Order of two Bloch levels at Γ in a monoclinic lattice with space group P2₁

A particle in the infinite continuum has H = −∇² + V, with

V = −0.3 C₁ − 0.2 C₂ + 0.5 C₃ − 0.4 C₄
C₁ = cos x
C₂ = cos(x − z)
C₃ = sin x sin y
C₄ = sin(x − z) cos y

The coordinates are the phases bᵢ·r of the cell's reciprocal basis, so ∇² = ∂x² + 0.5∂x∂z + 1.25∂y² + 1.5∂z², with energies in units of ħ²b₁²/2m. Reciprocal vectors G = (h, j, l) have integer entries, and |G|² = h² + 0.5hl + 1.25j² + 1.5l².

At Bloch vector k = (0, 0, 0), sector A is odd under (x, y, z) → (−x, y + π, −z). Sector B is even under (−x, y + π, −z). Bound their lowest levels, E_A and E_B, and Δ = E_B − E_A.

Bounds are rounded outwards (lower ones down, upper ones up). Percentages, and bounds on Δ for this V, come from the printed numbers.

Term by term V ≥ −(0.3×1 + 0.2×1 + 0.5×1 + 0.4×1) = −1.4, and subdividing the cell proves V ≥ v = −0.813.

Sector A has symmetrized waves of kinetic energy 1, 1.25, 1.25, …, of which twelve are needed.

function | kinetic energy t | mean square
f₁ = sin x | 1 | 1/2
f₂ = sin y | 1.25 | 1/2
f₃ = sin z | 1.5 | 1/2
f₄ = cos x sin y | 2.25 | 1/4
f₅ = cos y cos z | 2.75 | 1/4
f₆ = cos(x − z) sin y | 3.25 | 1/4
f₇ = sin 2x | 4 | 1/2
f₈ = sin(2x − z) | 4.5 | 1/2
f₉ = cos 2x sin y | 5.25 | 1/4
f₁₀ = cos(2x − z) cos y | 5.75 | 1/4
f₁₁ = sin x cos 2y | 6 | 1/4
f₁₂ = sin(x − z) sin 2y | 7 | 1/4

C₁f₁ = (1/2) f₇
C₂f₁ = (1/2) f₃ + (1/2) f₈
C₃f₁ = (1/2) f₂ − (1/2) f₉
C₄f₁ = (1/2) f₅ − (1/2) f₁₀
Vf₁ = 0.25 f₂ − 0.1 f₃ − 0.2 f₅ − 0.15 f₇ − 0.1 f₈ − 0.25 f₉ + 0.2 f₁₀
C₁f₂ = f₄
C₂f₂ = f₆
C₃f₂ = (1/2) f₁ − (1/2) f₁₁
C₄f₂ = (1/2) f₁₂
Vf₂ = 0.25 f₁ − 0.3 f₄ − 0.2 f₆ − 0.25 f₁₁ − 0.2 f₁₂

So f₁ has energy θ = 1, and squared couplings (after normalization) w₂ = 0.25² = 0.0625, w₃ = 0.1² = 0.01, w₅ = 0.2²/2 = 0.02, w₇ = 0.15² = 0.0225, w₈ = 0.1² = 0.01, w₉ = 0.25²/2 = 0.03125 and w₁₀ = 0.2²/2 = 0.02. Orthogonal to f₁ and f₂, H ≥ t + v ≥ 1.25 − 0.813 = 0.437. So E = 0.436 is a lower bound if the Schur complement of H − E on f₁ and f₂ is nonnegative. Each other function lowers that by at most the product of its couplings over t + v − E, which leaves 1/2 × [[a, b], [b, c]], with
a = 0.564 − 0.01/0.251 − 0.02/1.501 − 0.0225/2.751 − 0.01/3.251 − 0.03125/4.001 − 0.02/4.501 ≥ 0.4873
c = 0.814 − 0.045/1.001 − 0.02/2.001 − 0.03125/4.751 − 0.02/5.751 ≥ 0.7489
b = 0.25
As a > 0 and ac ≥ b², E_A ≥ 0.436. From above, f₁ + u f₂ has energy (1 + 0.5 u + 1.25 u²)/(1 + u²), and u = −0.62 gives E_A ≤ 0.846.

Sector B starts at t = 0, 1, 1.5, …, of which eleven are needed.

function | t | mean square
g₁ = 1 | 0 | 1
g₂ = cos x | 1 | 1/2
g₃ = cos z | 1.5 | 1/2
g₄ = cos(x − z) | 2 | 1/2
g₅ = sin x sin y | 2.25 | 1/4
g₆ = cos y sin z | 2.75 | 1/4
g₇ = sin(x − z) cos y | 3.25 | 1/4
g₈ = cos 2x | 4 | 1/2
g₉ = cos(2x − z) | 4.5 | 1/2
g₁₀ = sin 2x sin y | 5.25 | 1/4
g₁₁ = sin(2x − z) cos y | 5.75 | 1/4

C₁g₁ = g₂
C₂g₁ = g₄
C₃g₁ = g₅
C₄g₁ = g₇
Vg₁ = −0.3 g₂ − 0.2 g₄ + 0.5 g₅ − 0.4 g₇
C₁g₂ = (1/2) g₁ + (1/2) g₈
C₂g₂ = (1/2) g₃ + (1/2) g₉
C₃g₂ = (1/2) g₁₀
C₄g₂ = −(1/2) g₆ + (1/2) g₁₁
Vg₂ = −0.15 g₁ − 0.1 g₃ + 0.2 g₆ − 0.15 g₈ − 0.1 g₉ + 0.25 g₁₀ − 0.2 g₁₁

Here θ = 0, and w₂ = 0.3²/2 = 0.045, w₄ = 0.2²/2 = 0.02, w₅ = 0.5²/4 = 0.0625 and w₇ = 0.4²/4 = 0.04. Keeping g₁ and g₂, with E = −0.114 below 1.5 − 0.813:
a = 0.114 − 0.02/1.301 − 0.0625/1.551 − 0.04/2.551 ≥ 0.0426
c = 0.557 − 0.005/0.801 − 0.01/2.051 − 0.01125/3.301 − 0.005/3.801 − 0.015625/4.551 − 0.01/5.051 ≥ 0.5357
b = −0.15
As a > 0 and ac ≥ b², E_B ≥ −0.114. From above, g₁ + u g₂ has energy (−0.3 u + 0.5 u²)/(1 + 0.5 u²), and u = 0.29 gives E_B ≤ −0.043.

So far −0.96 ≤ Δ ≤ −0.479, which already puts B lower. Now let P project on a sector's n functions of least kinetic energy, listed above or not. Ritz's upper bound ignores the rest. Schur's lower bound keeps the couplings to them, but lowers V to −0.813 among them. Aronszajn's lowers W = V + 0.813 ≥ 0 to WP(PWP)⁻¹PW, and also bounds the second level, which Temple's inequality needs.

sector | n | Ritz (upper) | Schur | Aronszajn | Temple | (upper − best lower)/splitting | time
A | 1 | 1.00 | 0.33 | 0.40 | no bound | 68% | 4 ms
A | 3 | 0.85 | 0.63 | 0.65 | no bound | 23% | 5 ms
A | 7 | 0.826 | 0.785 | 0.788 | 0.494 | 4.3% | 5 ms
A | 16 | 0.806 | 0.793 | 0.794 | 0.655 | 1.4% | 6 ms
A | 39 | 0.79576 | 0.79564 | 0.79565 | 0.79302 | 0.012% | 11 ms
A | 86 | 0.7956594 | 0.7956575 | 0.7956575 | 0.7955797 | 0.00021% | 24 ms
B | 1 | 0.00 | −0.19 | −0.16 | −0.52 | 18% | 5 ms
B | 3 | −0.043 | −0.114 | −0.108 | −0.164 | 7.3% | 5 ms
B | 8 | −0.079 | −0.096 | −0.095 | −0.121 | 1.8% | 5 ms
B | 19 | −0.09143 | −0.09195 | −0.09194 | −0.09417 | 0.057% | 6 ms
B | 44 | −0.091817 | −0.091888 | −0.091887 | −0.092395 | 0.0079% | 10 ms
B | 99 | −0.09188197 | −0.09188207 | −0.09188207 | −0.09188346 | 1.1×10⁻⁵% | 25 ms

Hence −0.88754147 ≤ Δ ≤ −0.88753947, and B is lower. Among all the levels at this k (uncertified), E_A is band 2 and E_B is band 1.

First-order perturbation theory gives Δ = −1. Second order gives 1 − 0.0625/0.25 − 0.01/0.5 − 0.02/1.75 − 0.0225/3 − 0.01/3.5 − 0.03125/4.25 − 0.02/4.75 ≈ 0.6967 for A, which is provably too low, by about 11% of |Δ|. For B it gives 0 − 0.045/1 − 0.02/2 − 0.0625/2.25 − 0.04/3.25 ≈ −0.0951, which is provably too low, by about 0.36% of |Δ|.

By Hellmann–Feynman, ⟨C⟩ is a level's slope in that term's amplitude. Every term has mean 0 in f₁ and g₁. The means in the converged states are uncertified, and the last column is proved.

term | mean in state A | in state B | Δ without the term
C₁ | 0.10 | 0.27 | [−0.860, −0.859]
C₂ | 0.17 | 0.10 | [−0.895, −0.894]
C₃ | −0.47 | −0.10 | [−1.02, −1.01]
C₄ | 0.06 | 0.06 | [−0.887, −0.886]